The mean repulsion in the lowest ⁴Pᵉ level of Ar¹⁵⁺, from bounds on energies

Ar¹⁵⁺ has three electrons around a clamped point nucleus of charge Z = 18. In the continuum, H = Σᵢ(pᵢ²/2 − 18/rᵢ) + Σᵢ<ⱼ 1/rᵢⱼ hartree. The sector ⁴Pᵉ has spin 3/2, L = 1 and even parity, with multiplets at E₁ ≤ E₂ ≤ …. Enclose the mean of A = Σᵢ<ⱼ 1/rᵢⱼ in the exact state at E₁.

Bounds are rounded outwards (lower ones down, upper ones up), with the last percentage rounded down. Widths and that percentage come from the printed numbers.

Let E(s) be the lowest ⁴Pᵉ level of H + sA. Using the exact state as a trial function for it gives E(s) ≤ E₁ + s⟨A⟩. So an upper bound on E₁ and a lower bound on E(s) confine ⟨A⟩, from below if s > 0 and from above if s < 0. With 300 Gaussians exp(−Σ aᵢⱼ rᵢ·rⱼ) times one component of u × v, with u and v linear in the rᵢ, projected on ⁴Pᵉ, E₁ ≤ −232.236290. That state has ⟨A⟩ = 10.444, which isn't a bound. A separate calculation gives E₁ ≥ −232.237 and E₂ ≥ −213.061.

The free step is s = −1, where the sector begins with 1s2p² at −243. It gives ⟨A⟩ ≤ 10.764. For comparison, unscreened orbitals (1s2p²) have, in Slater integrals, 2F⁰(1s,2p) − 2G¹(1s,2p)/3 + F⁰(2p,2p) − F²(2p,2p)/5 = (118/243 − 224/6561 + 93/512 − 9/512)Z ≈ 0.6155Z = 11.079.

Smaller steps need Temple's inequality, and so a lower bound ρ on the second level of H + sA. For s > 0, A ≥ 0 lets ρ stay at −213.061. For s < 0, H + sA = (1 − |s|)H + |s|(H − A), so ρ = −213.061(1 − |s|) − 243|s| will do. We reoptimize the Gaussians for each s, and use the form of the inequality that weights the residual by inverse kinetic energy, in ball arithmetic. The sixth column is the width of E(s)'s enclosure divided by the size of s.
s | ρ | E(s) ≤ | E(s) ≥ | ⟨A⟩ | width per step | seconds
−0.3 | −222.043 | −235.398501 | −235.398810 | ≤ 10.5418 | 0.0010 | 20
−0.1 | −216.055 | −233.283910 | −233.284172 | ≤ 10.4789 | 0.0026 | 20
−0.03 | −213.960 | −232.549896 | −232.550140 | ≤ 10.4617 | 0.0081 | 19
−0.01 | −213.361 | −232.340761 | −232.341000 | ≤ 10.4710 | 0.024 | 18
0.01 | −213.061 | −232.131884 | −232.132124 | ≥ 10.4166 | 0.024 | 19
0.03 | −213.061 | −231.923268 | −231.923508 | ≥ 10.4260 | 0.0080 | 20
0.1 | −213.061 | −231.195156 | −231.195403 | ≥ 10.4088 | 0.0025 | 20
0.3 | −213.061 | −229.132462 | −229.132721 | ≥ 10.3452 | 8.6×10⁻⁴ | 21

The best steps are 0.03 and −0.03, so 10.4260 ≤ ⟨A⟩ ≤ 10.4617, a width of 0.34% of 10.444. At s = 0 the same inequality gives E₁ ≥ −232.236532, a width of only 2.4×10⁻⁴. The upper bounds at s = 0 and ±0.3 bend as −0.32s², so a step costs about 0.32|s| + 2.4×10⁻⁴/|s|. That is least at |s| = 0.027, where the two sides add up to 0.035, against the actual 0.036.

With −232.236532 ≤ E₁ ≤ −232.236290, the virial theorem 2E₁ = ⟨A⟩ − 18⟨Σ1/rᵢ⟩ puts ⟨Σ1/rᵢ⟩ in [26.3832, 26.3853], against 27.00 without repulsion. By Jensen's inequality the mean distance between two electrons is at least 3/10.4617 ≥ 0.286, and the trial state's is 0.355. The unscreened 11.079 is at least 5.9% too high.